Weighted clusters for the spin-1/2 Heisenberg model on the square-hexagon-dodecagon lattice with the short diagonals of its hexagons, J = (−1, 1, 0.5, 0.6)

Spins 1/2 sit on the infinite square-hexagon-dodecagon lattice with the short diagonals of its hexagons. Its 2D cell has twelve sites (A1 to A12), and A12(0,1) is A12 shifted by (0,1) cells. Each cell's 30 bonds form four symmetry classes:
class 1, J₁ = −1: A1–A7, A2–A5, A3–A4, A6–A11, A8–A12, A9–A10 (making dimers)
class 2, J₂ = 1: A1–A12(0,1), A2–A6, A3–A9(1,0), A4–A10(1,0), A5–A11, A7–A8(0,1) (making dimers)
class 3, J₃ = 0.5: A1–A2, A3–A7, A4–A5, A6–A9, A8–A11, A10–A12 (making dimers)
class 4, J₄ = 0.6: A1–A3, A1–A5, A2–A4, A2–A7, A3–A5, A4–A7, A6–A8, A6–A10, A8–A10, A9–A11, A9–A12, A11–A12 (short diagonals, making triangles)
H = Σ J Sᵢ·Sⱼ counts each bond once, with ħ = 1. Bound the ground-state energy per site, e.

Bounds are rounded outwards (lower ones down, upper ones up). Unless stated otherwise, gaps and percentages come from the printed numbers.

Let c₁, c₂, c₃, c₄ be the means of ⟨S·S⟩ over each class. Then e = −0.5 c₁ + 0.5 c₂ + 0.25 c₃ + 0.6 c₄. Adding angular momenta shows −c₁ ≥ −1/4 on a bond, c₂ + c₃ ≥ −1 on a two-arm star (A1, A2, A12(0,1)), c₂ + 2c₄ ≥ −5/4 on a three-arm star (A1, A3, A5, A12(0,1)) and c₂ + c₃ + c₄ ≥ −5/4 on a three-arm star (A1, A2, A3, A12(0,1)). Multiplying by 0.5, 0.15, 0.25 and 0.1 and summing gives e ≥ −0.7125.

Any state bounds e from above. These repeat a unit along the given cell vectors, perhaps with commuting or disjoint gates on top, so that interval arithmetic can evaluate them on the infinite lattice.
optimized unit | repeated by | e ≤
24 unentangled spins | (1,0) (1,−2) | −0.3626
twelve spins with 30 commuting gates exp(−iθSᶻSᶻ), one a bond, in local axes | (1,0) (0,1) | −0.4492
one 12-site cluster | (1,0) (0,1) | −0.4658
one 12-site cluster joined by two 3-site gates | (1,0) (0,1) | −0.4738

For Anderson's cluster bound, spread one cell's total couplings, −6 for c₁, 6 for c₂, 3 for c₃ and 7.2 for c₄, over the matching terms in a cluster, to make an operator W. Averaged over its symmetry copies, ⟨W⟩ = 12e in the ground state, so e ≥ λ/12 for its lowest eigenvalue λ. The weights can be tuned, and other terms added with weights that cancel over equivalent places, since neither changes that average. These are six of 48 clusters tried with tuned weights, each the best trade-off of bound and simplicity in its size range, except IV, picked as a weaker contrast:
I, A1 with its five neighbours: A1, A7, A2, A3, A5, A12(0,1)
II, a square with four of its six neighbours: A1, A2, A4, A3, A5, A7, A9(1,0), A10(1,0)
III, A1 with its five neighbours and five further sites: A1, A7, A2, A3, A5, A4, A12(0,1), A8(0,1), A10(0,1), A6, A11
IV, a square with its eight neighbours: A1, A7, A8(0,1), A12(0,1), A2, A3, A10(0,1), A11(0,1), A4, A5, A6(0,1), A9(0,1)
V, A1 with its five neighbours and seven further sites: A1, A7, A2, A3, A5, A4, A12(0,1), A8(0,1), A10(0,1), A11(0,1), A9(0,1), A6, A11
VI, a square with its eight neighbours and four further sites: A1, A7, A8(0,1), A12(0,1), A2, A3, A10(0,1), A11(0,1), A4, A5, A6(0,1), A9(0,1), A6, A5(0,1), A9(1,0), A4(−1,1)

The table has certified lower bounds on e, with the number of free weights in brackets. The gap is from a row's best bound to the best trial state's energy, relative to that energy's magnitude, 0.4738.
cluster | sites | bonds by class | equal weights | tuned weights | added pair terms | added four-site terms | gap | seconds
I | 6 | 2+1+2+4 | −0.6452 | −0.5627 (5) | −0.5547 (6) | −0.5496 (9) | 16% | <0.1
II | 8 | 4+2+3+6 | −0.6098 | −0.5412 (5) | −0.5376 (6) | −0.5346 (21) | 13% | 0.2
III | 11 | 5+4+4+7 | −0.5731 | −0.5321 (16) | −0.5283 (36) | not run | 12% | 1
IV | 12 | 6+2+6+12 | −0.6179 | −0.5399 (4) | −0.5350 (5) | −0.5334 (20) | 13% | 0.9
V | 13 | 6+4+5+10 | −0.5574 | −0.5255 (21) | −0.5178 (53) | not run | 9.3% | 8
VI | 16 | 6+6+6+12 | −0.5634 | −0.5237 (5) | −0.5183 (11) | not run | 9.4% | 21
On V, tuned weights close 38% of the gap from −0.5574 and added pair terms 9.2%. The 11 sites of III beat the 12 of IV by 0.0051.

Number the sites of VI from 1 to 16. Each row's terms share its weight evenly.
for | terms | equal weight | mean in a ground state of that W | tuned weight
c₁ | 1–2, 3–4 | −2 | 0.184 | −5
c₁ | 5–10, 6–9, 7–12, 8–11 | −4 | 0.192 | −1
c₂ | 1–4, 2–3 | 2 | −0.598 | 4.6
c₂ | 5–13, 6–15, 7–16, 8–14 | 4 | −0.625 | 1.4
c₃ | 1–5, 2–6, 3–8, 4–7 | 2 | −0.150 | 3
c₃ | 9–10, 11–12 | 1 | −0.573 | 0
c₄ | 1–6, 2–5, 3–7, 4–8 | 2.4 | −0.097 | 2.6
c₄ | 1–10, 2–9, 3–11, 4–12 | 2.4 | −0.083 | 2.7
c₄ | 5–9, 6–10, 7–11, 8–12 | 2.4 | −0.261 | 1.9
Equal weights let c₄ be −0.261 on 5–9 but −0.083 on the equivalent 1–10. Tuning gives these two terms the weights 0.48 and 0.68, and both means become −0.162 in a mixture of the tuned W's lowest states. For total Sᶻ = 0, 1, 2, 3, 4, W's lowest levels are −6.2841, −6.2293, −6.1115, −5.8807, −5.5649, and no other sector goes below the least of them. With these rounded weights, interval Cholesky factorization proves W ≥ −6.2842, so e ≥ −0.5237.

That optimum still tells apart operators that the lattice makes equivalent. Added terms equalize the sets (a), (b) and (c) in turn, each the best of up to four tried, using three of the six further free weights.
set | added terms | mean just before its turn | weight
(a) | S·S on 1–9, 2–10, 3–12, 4–11 | −0.051 | −0.5
(a) | S·S on 5–6, 7–8 | 0.024 | 0.5
(b) | S·S on 1–3, 2–4 | −0.253 | 1
(b) | S·S on 9–15, 10–13, 11–14, 12–16 | −0.297 | −1
(c) | S·S on 1–11, 2–12, 3–10, 4–9 | 0.033 | 0.2
(c) | S·S on 5–15, 6–13, 7–14, 8–16 | 0.020 | −0.2
The nine earlier weights are now −2.4, −3.6, 4.1, 1.9, 3.2, −0.2, 3.5, 2.1, 1.6. With this rounding, W ≥ −6.2349, so e ≥ −0.5196, a gain of 0.0041. With unrounded weights, the three steps bring 67%, 30% and 3% of the gain. The table's −0.5183 comes from a separate certificate, with all eleven free weights tuned to seven decimals.

The best lower bound is the table's entry for V with added pair terms, whose certificate isn't printed. So −0.5178 ≤ e ≤ −0.4738, which is 0.1112 to 0.1552 below the unentangled state's −0.3626. Diagonalizing 12 sites with periods (1,0) (0,1) gives an uncertified −0.5228, which the lower bound rules out for the infinite lattice.
uncertified mean | optimum of cluster V | best trial state | difference × coefficient in e
c₁ | 0.1998 | 0.2014 | −0.0008
c₂ | −0.5299 | −0.5430 | −0.0066
c₃ | −0.2232 | −0.1166 | 0.0267
c₄ | −0.1618 | −0.1207 | 0.0247
The last column adds up to 0.0440, which is cluster V's gap.

Retuning cluster V, without added terms, at other values of J₄ gives these bounds, beside its uncertified means:
J₄ | e ≥ | c₁ | c₂ | c₃ | c₄
0 | −0.4506 | 0.18 | −0.64 | −0.16 | −0.07
0.2 | −0.4689 | 0.19 | −0.60 | −0.20 | −0.11
0.4 | −0.4945 | 0.19 | −0.57 | −0.23 | −0.14
0.8 | −0.5605 | 0.20 | −0.51 | −0.24 | −0.18
1 | −0.5984 | 0.20 | −0.48 | −0.25 | −0.20
1.4 | −0.6803 | 0.20 | −0.45 | −0.24 | −0.21
Used as a trial state at another J₄, the original ground state has energy e + (c₄)(J₄ − 0.6), which can't be below that row's bound. Since e ≤ −0.4738, J₄ = 1.4 gives c₄ ≥ (−0.6803 + 0.4738)/0.8 ≥ −0.259 and J₄ = 0 gives c₄ ≤ (−0.4506 + 0.4738)/(−0.6) ≤ −0.038.